A waveguide of width 3 with one bulge

x | 0 | 1 | 5 | 11 | 14 | 20
ceiling | 3 | 2 | 4 | 7 | 7 | 6
floor | 0 | 1 | 2 | 2 | 2 | 3

Two hard walls run straight between these heights, and level beyond them. Bound the eigenvalues λₙ of −∇² below the continuum.

Bounds are rounded outwards (lower ones down, upper ones up), and all levels with the potential V are rounded down. Gaps and percentages come from the printed numbers.

The continuum's edge is π²/9 = 1.096623. A cross-section of width w costs at least V = π²/w², so the lowest level of −f″ + Vf is a lower bound. Trial states f(x) times the local transverse ground state instead see W = V + (π²(a² + ab + b²)/3 + (a − b)²/4)/w², where a and b are the floor's and ceiling's slopes. So every level of −f″ + Wf is an upper bound (Born–Huang).

x | w | a, b | Ww²
0 to 1 | 3 to 1 | 1, −1 | 4π²/3 + 1 = 14.16
1 to 5 | 1 to 2 | 1/4, 1/2 | 55π²/48 + 1/64 = 11.32
5 to 11 | 2 to 5 | 0, 1/2 | 13π²/12 + 1/16 = 10.75
11 to 14 | 5 | 0, 0 | π² = 9.870
14 to 20 | 5 to 3 | 1/6, −1/6 | 109π²/108 + 1/36 = 9.989

At the energy edge − κ², the solution that decays on the left starts with f′/f = κ. By Sturm, a level lies lower exactly if f has a node or ends with f′/f < −κ. In unit steps, integrate with each step's least V at κ = 0.79, and with its largest W at κ = 0.74. The integration carries unrounded values.

to x | w there | least V | f′/f | largest W | f′/f
1 | 1 | 1.097 | 0.790 | 14.159 | 3.686
2 | 5/4 | 6.317 | 2.398 | 11.325 | 3.283
3 | 3/2 | 4.386 | 1.986 | 7.248 | 2.592
4 | 7/4 | 3.223 | 1.669 | 5.033 | 2.124
5 | 2 | 2.467 | 1.426 | 3.698 | 1.784
6 | 5/2 | 1.579 | 1.091 | 2.689 | 1.478
7 | 3 | 1.097 | 0.844 | 1.721 | 1.122
8 | 7/2 | 0.806 | 0.650 | 1.195 | 0.859
9 | 4 | 0.617 | 0.486 | 0.878 | 0.651
10 | 9/2 | 0.487 | 0.338 | 0.672 | 0.473
11 | 5 | 0.395 | 0.191 | 0.531 | 0.308
12 | 5 | 0.395 | 0.093 | 0.395 | 0.110
13 | 5 | 0.395 | 0.012 | 0.395 | −0.047
14 | 5 | 0.395 | −0.067 | 0.395 | −0.221
15 | 14/3 | 0.395 | −0.157 | 0.459 | −0.407
16 | 13/3 | 0.453 | −0.210 | 0.532 | −0.718
17 | 4 | 0.526 | −0.199 | 0.624 | −2.150
18 | 11/3 | 0.617 | −0.075 | 0.743 | node
19 | 10/3 | 0.734 | 0.178 | 0.899 | –
20 | 3 | 0.888 | 0.470 | 1.110 | –

The first ends above −0.79 with no node, so no level is below 0.4725. The second has a node, so λ₁ ≤ 0.5491. These and finer steps give these levels, where with V only the first is a bound:

step | levels with V | with W
1 | 0.4833, 0.7000, 0.9435 | 0.5346, 0.8208, 1.0812
1/4 | 0.4968, 0.7334, 0.9845 | 0.5164, 0.7791, 1.0366
1/32 | 0.5012, 0.7440, 0.9972 | 0.5118, 0.7679, 1.0235

Cutting off a lead 1.5 widths down with a Robin wall of coefficient κ leaves a tail that costs at least its threshold minus κ². So λₙ is at least the smaller of that and the cut region's n-th level, which finite elements bound by Lehmann–Goerisch. The same functions, with tails that decay at the rate κ, give upper bounds. Binding is the edge minus the upper bound.

n | κ | lower | upper | binding/edge | gap/binding
1 | 0.7661 | 0.509589 | 0.509590 | 53.5% | 0.00017%
2 | 0.5775 | 0.763042 | 0.763043 | 30.4% | 0.00030%
3 | 0.284 | 1.01594 | 1.01595 | 7.36% | 0.012%

Neumann cuts at x = 0 and 20 leave level 4 at or above 1.263, so exactly three levels lie below the edge. Of the binding energies of the first three, in steps of 1/32, V gives 101%, 106% and 123%, and W gives 100%, 99% and 91%.